How much do the electrons of Ho⁸⁺ repel?

The holmium ion Ho⁸⁺ has 59 electrons and a fixed nucleus, with H = Σᵢ(−½∇ᵢ² − 67/rᵢ) + W (continuum, nonrelativistic, atomic units), where W sums 1/rᵢⱼ over 1711 pairs. Bound ⟨W⟩ and ⟨Σ1/rᵢ⟩ in an exact ground state, of energy E.

Bounds are rounded outwards (lower ones down, upper ones up). The gap and percentages come from the printed numbers.

The Hartree–Fock determinant [Kr] 4d¹⁰ 4f⁸ 5s² 5p³ ¹⁰F° gives E ≤ −12048. So for any number t, a lower bound L on H + tW gives, in the ground state, t⟨W⟩ ≥ L − E ≥ L + 12048. Smearing the 59 electrons to Gaussians of width s lowers their repulsion, and their difference from a screening charge (charges q shaped like exp(−r²/a²)) has a positive Coulomb energy. Dropping that square gives Onsager's inequality W ≥ Σᵢu(rᵢ) − D, with u(r) = maxₛ[Σq erf(r/√(a² + s²))/r − 1/(√(2π)s)] and D = ΣΣqq′/√(π(a² + a′²)). That leaves independent electrons, whose lowest levels we add up. At t = 0, (q, a) = (1.9, 0.023), (6.5, 0.069), (17.8, 0.18), (32.2, 0.55) gives D ≤ 4509.38 (the unrounded sum of self-energies near 62.6, 244, 702, 752 and cross terms near 192, 210, 125, 677, 426, 1118). At a few radii, with one term for each Gaussian and the smeared electron's self-energy last, adding the terms as rounded:

r | best s | u(r) | screened charge 67 − ru
0.01 | 0.015 | 75 + 103 + 111 + 66 − 27 = 328 | 63.7
0.03 | 0.020 | 53 + 96 + 110 + 66 − 20 = 305 | 57.9
0.1 | 0.041 | 19.0 + 59.9 + 99.0 + 65.2 − 9.7 = 233.4 | 43.7
0.3 | 0.097 | 6.3 + 21.7 + 57.1 + 59.3 − 4.1 = 140.3 | 24.9
1 | 0.32 | 1.90 + 6.50 + 17.80 + 31.35 − 1.25 = 56.30 | 10.7
3 | 1.3 | 0.63 + 2.16 + 5.93 + 10.70 − 0.31 = 19.11 | 9.7

Lower bounds on the filled levels of −½∇² − 67/r + u are 1s² −1930.39, 2s² −317.64, 2p⁶ −304.69, 3s² −75.03, 3p⁶ −68.88, 3d¹⁰ −57.05, 4s² −18.65, 4p⁶ −16.13, 4d¹⁰ −11.48, 5s² −6.24, 4f¹¹ −5.54, so E ≥ −7780.34 − 4509.38 ≥ −12290. That gap, 242 or 2.0% of the upper bound's size, gets divided by t, so t can't be small, while a large t distorts the atom.

The ground state's kinetic energy is |E| (virial theorem), so rescaling it gives the sharper 2|E| − t⟨W⟩ ≤ 2√(|E||L|). As |E| − √(|E||L|) grows with |E| here, 12048 may stand for |E|. The table shows both versions.

t | L | ⟨W⟩, plain | ⟨W⟩, rescaled
−1 | −17816 | ≤ 5768 | ≤ 5206
−0.95 | −17484 | ≤ 5723 | ≤ 5191
−0.7 | −15904 | ≤ 5509 | ≤ 5127
−0.5 | −14745 | ≤ 5394 | ≤ 5122
−0.3 | −13684 | ≤ 5454 | ≤ 5280
−0.2 | −13191 | ≤ 5715 | ≤ 5586
−0.1 | −12725 | ≤ 6770 | ≤ 6678
0.1 | −11894 | ≥ 1540 | ≥ 1544
0.2 | −11533 | ≥ 2575 | ≥ 2603
0.3 | −11210 | ≥ 2793 | ≥ 2843
0.5 | −10656 | ≥ 2784 | ≥ 2869
0.7 | −10196 | ≥ 2645 | ≥ 2756
1 | −9631 | ≥ 2417 | ≥ 2552

At t = −0.5, with u and D multiplied by 0.5, (q, a) = (1.6, 0.021), (6.1, 0.061), (14.9, 0.15), (36.1, 0.34) gives 0.5D ≤ 2968.59 (the unrounded sum of self-energies near 24.3, 122, 295, 765 and cross terms near 85.4, 88.8, 95.7, 317, 360, 817) and, per electron, the lower bounds 1s² −2062.43, 2s² −417.74, 2p⁶ −410.35, 3s² −145.31, 3p⁶ −141.32, 3d¹⁰ −133.73, 4s² −67.72, 4p⁶ −65.65, 4d¹⁰ −61.71, 4f¹³ −56.26, so H + tW ≥ −11776.10 − 2968.59 ≥ −14745. Hence ⟨W⟩ ≤ 2(12048 − √(12048 × 14745))/(−0.5) ≤ 5122.

At t = 0.5, with u and D multiplied by 1.5, (q, a) = (5.5, 0.042), (18.9, 0.17), (19.5, 0.67), (7.9, 5.9) gives 1.5D ≤ 4311.15 (the unrounded sum of self-energies near 431, 1257, 340, 6.33 and cross terms near 1005, 270, 12.5, 902, 42.8, 43.9) and, per electron, the lower bounds 1s² −1854.06, 2s² −265.41, 2p⁶ −247.57, 3s² −47.27, 3p⁶ −39.86, 3d¹⁰ −25.80, 4s² −5.31, 4p⁶ −2.95, 23 at the edge of the continuum −0.01, so H + tW ≥ −6344.61 − 4311.15 ≥ −10656. Hence ⟨W⟩ ≥ 2(12048 − √(12048 × 10656))/0.5 ≥ 2869.

So 2869 ≤ ⟨W⟩ ≤ 5122, around the determinant's 4257. The width is 53% of that value and 9.3 times the energy gap, and rescaling removed 13% of the plain interval. The virial theorem also gives 67⟨Σ1/rᵢ⟩ = ⟨W⟩ + 2|E|, so ⟨Σ1/rᵢ⟩ is between (2869 + 24096)/67 ≥ 402 and (5122 + 24580)/67 ≤ 444. The determinant has 2 × 66.5 + 2 × 15.5 + 6 × 15.5 + 2 × 5.9 + 6 × 5.8 + 10 × 5.7 + 2 × 2.5 + 6 × 2.4 + 10 × 2.2 + 8 × 1.9 + 2 × 1.1 + 3 × 1.0 ≈ 422, subshell by subshell. The ratio of repulsion to nuclear attraction, ⟨W⟩/(⟨W⟩ + 2|E|), lies between 0.104 and 0.176.